Random isotopes in a harmonic dimerized chain: the zero-point energy

Atoms of mass 1 on the infinite dimerized chain (odd and even bonds alternate) have one displacement x each. A site has 1 odd bond and 1 even bond. A bond costs ½K(x_i − x_j)², with K = 1 (odd) and 3 (even), and each site has a tether 2x². Independently, with probability 1/5, each atom has its mass multiplied by 3.
Bound the quantum ground-state energy per atom, e, with ħ = 1.

Bounds and ranges, including those in percent, are rounded outwards (lower ends down, upper ends up). Gaps and other percentages come from the printed bounds.

Let ξ = 1 or 1/3 be the factor on an atom's inverse mass, so that ξ_k = ⟨ξᵏ⟩ = 13/15, 37/45, 109/135, 65/81, 973/1215. With D the force-constant matrix in mass-weighted coordinates, e = ½ tr √D per atom. This is 1.384802 to 1.384803 if every ξ = 1, and 0.799516 to 0.799517 if every ξ = 1/3. It is jointly concave in the ξ's and, as a trace norm, jointly convex in their square roots. By Jensen's inequality, the uniform crystal with ξ = 13/15 gives e ≤ 1.2892, and that with ξ = 0.838 ≤ ⟨√ξ⟩² gives e ≥ 1.2676. The latter is also the energy of two pure domains, up to rounding.

At most μ₀ = 1 mode per atom can have ω > 0. The moments μ_k = tr Dᵏ per atom are sums over closed walks on the atoms. Staying has the weight 8/m, and stepping along a bond −K/m. Using one atom j times brings a factor ξ_j:
μ₁ = 8ξ₁ = 104/15
μ₂ = 64ξ₂ + 10ξ₁² = 902/15
μ₃ = 512ξ₃ + 240ξ₁ξ₂ = 78896/135
μ₄ = 4096ξ₄ + 2560ξ₁ξ₃ + 1362ξ₂² + 36ξ₁²ξ₂ = 20321866/3375
μ₅ = 32768ξ₅ + 25600ξ₁ξ₄ + 28880ξ₂ξ₃ + 720ξ₁²ξ₃ + 720ξ₁ξ₂² ≈ 64076.50

Now 2e sums ω over the modes, and μ_k sums ω²ᵏ. By Hölder's inequality, e ≤ ½√(μ₀μ₁) ≤ 1.3166 and e ≥ ½√(μ₁³/μ₂) ≥ 1.1771. Polynomials that are nonnegative for ω ≥ 0 and have no odd power beyond ω, summed over the modes, do better:
(ω − 2)²(ω − 3)²(ω² + 10ω + 31) = ω⁶ − 32ω⁴ + 583ω² − 1500ω + 1116 ≥ 0, so 3000e ≤ 1116μ₀ + 583μ₁ − 32μ₂ + μ₃, or e ≤ 1.2728.
ω(ω − 3)⁴(ω³ + 12ω² + 52.2ω + 86.4) = ω⁸ − 37.8ω⁶ + 567ω⁴ − 5103ω² + 6998.4ω ≥ 0, so 13996.8e ≥ 5103μ₁ − 567μ₂ + 37.8μ₃ − μ₄, or e ≥ 1.2399.

Such polynomials with n double roots need the moments up to μ_2n, and the best roots are Gauss nodes. The moments are exact, from an expansion in the fluctuations of ξ with the listed number of terms.
n | μ_2n/μ_(2n−1) | terms | e ≥ | e ≤ | gap/upper bound | seconds from n − 1 to n
2 | 10.3 | 106 | 1.2538 | 1.2716 | 1.4% | 0.002
3 | 10.9 | 290 | 1.2649 | 1.2687 | 0.30% | 0.003
4 | 11.1 | 726 | 1.26788 | 1.26832 | 0.035% | 0.006
5 | 11.2 | 1664 | 1.268216 | 1.268296 | 0.0063% | 0.009
6 | 11.3 | 3712 | 1.268273 | 1.268291 | 0.0014% | 0.01
7 | 11.4 | 7960 | 1.268283 | 1.268290 | 0.00055% | 0.03
In all, 1.268283 ≤ e ≤ 1.268290.

The random mixture lies 0.042% to 0.044% above two pure domains, so zero-point motion strictly favours demixing. At other probabilities, with n = 14:
probability | μ₁ | μ₂ | e ≥ | e ≤ | excess over domains
0.1 | 112/15 | 3016/45 | 1.326579 | 1.326580 | 0.022% to 0.024%
0.25 | 20/3 | 1021/18 | 1.239117 | 1.239118 | 0.051% to 0.052%
0.5 | 16/3 | 40 | 1.093007 | 1.093008 | 0.077% to 0.078%
0.75 | 4 | 143/6 | 0.946472 | 0.946473 | 0.066% to 0.068%
0.9 | 3.2 | 14.4 | 0.858349 | 0.858350 | 0.035% to 0.036%